The spin of three strongly repelling electrons on a seven-dot piece of the triangular lattice

The dots, with one orbital each, lie on a triangular grid:

   1   2
 3   4   5   6
           7

The 10 nearest-neighbour bonds are 1–2, 3–4–5–6–7, 1–3, 1–4, 2–4, 2–5 and 5–7. The Hamiltonian is H = −t Σ hᵢⱼ + U Σ nᵢ↑nᵢ↓, where hᵢⱼ = Σσ (c†ᵢσ cⱼσ + h.c.) hops along a bond. Here t = −1, so energies are in units of |t|.

This finite Hubbard model holds three electrons, and E(S) is its lowest energy with total spin S. Which spin does the ground state have at large U, and from which U on can that be proved?

Each U that suffices for the proof is rounded up, as are bounds marked ≤, and any U up to which a trial state wins is rounded down. Ratios and percentages come from the printed numbers.

The one-electron levels are −1.8437, −1.5412, −1, −0.6762, 0.1892, 1.7782 and 3.0936. The fully polarized state fills the lowest three, for an energy of −4.3849 at any U. Let T be the hopping, P project on states with no doubly occupied dot, and Q = 1 − P. At U = ∞ only PTP is left.

S | multiplets in P | in Q | lowest of T | lowest of PTP
1/2 | 70 | 42 | −5.2286 | −4.2169
3/2 | 35 | 0 | −4.3849 | −4.3849

The quartet wins at U = ∞, and since that state feels no repulsion, its energy E* ≈ −4.3849 is an upper bound at every U. For another spin, let γ be the height of PTP above E*, and κ the depth of T below E*, so that Q(H − E*)Q ≥ U − κ. With B = QTP, the Schur complement shows that this spin lies above E* once U > κ + ‖B(PTP − E*)⁻¹B†‖, and more crudely once U > κ + ‖B‖²/γ. For S = 1/2 the crude value is about 0.8437 + 14.16/0.1680. Keeping all of QHQ gives the exact U at which the spin passes E*. Each value is rounded up and verified (0.02 s in all), and covers every larger U.

S | κ | γ | ‖B‖² | U that suffices: crude | with the resolvent | with all of QHQ
1/2 | 0.8437 | 0.1680 | 14.16 | 85.2 | 8.82 | 5.22

So the ground state is a quartet for every U ≥ 5.22. The crude test asks for 16 times that, and the resolvent for 1.69 times. Trial states show where full polarization fails. Moving the top electron to the lowest orbital with its spin reversed gains 0.8437, and costs U times the double occupancy Σ⟨nᵢ↑⟩⟨nᵢ↓⟩ = 0.269×0.184 + 0.376×0.160 + 0.325×0.002 + 0.463×0.120 + 0.454×0.428 + 2×0.057×0.053 ≈ 0.366. A Gutzwiller factor g on the doubly occupied amplitudes trades one for the other.

g | ⟨T⟩ − E* ≤ | double occupancy ≤ | beats E* for U <
1 | −0.8436 | 0.36602 | 2.30
0.7 | −0.7106 | 0.22051 | 3.22
0.5 | −0.4293 | 0.12613 | 3.40
0.3 | 0.0397 | 0.04940 | never

The best state with one reversed spin beats E* up to U = 5.21. The threshold for full polarization therefore lies between 5.21 and 5.22. The table's best Gutzwiller state gets to 65% of the latter. Uncertified values of E(S) − E*, for the spins that depend on U, are:

U | S = 1/2
0.5 | −0.676
1 | −0.536
2 | −0.327
5 | −0.013
10 | 0.134
20 | 0.149

Other electron numbers N < 7 go the same way. Near ties at U = ∞ are left undecided.

N | E* | other S | κ | γ | ‖B‖² | U with the resolvent | with all of QHQ
2 | −3.3849 (S = 1) | 0 | 0.3025 | 0.3848 | 13.02 | 5.46 | 1.78
4 | −5.0610 (S = 2) | 0 | 1.7088 | 0.1366 | 20.87 | 21.1 | 16.7
4 | the same | 1 | 1.1676 | 0.0477 | 14.32 | 37.3 | 33.6
5 | −4.8718 (S = 5/2) | 1/2 | 2.8980 | 0.0911 | 21.54 | 40.4 | 35.3
5 | the same | 3/2 | 2.0330 | 0.0506 | 14.10 | 40.5 | 36.4
6 | −3.094 (S = 1, 2 or 3, within 0.01) | – | – | – | – | – | –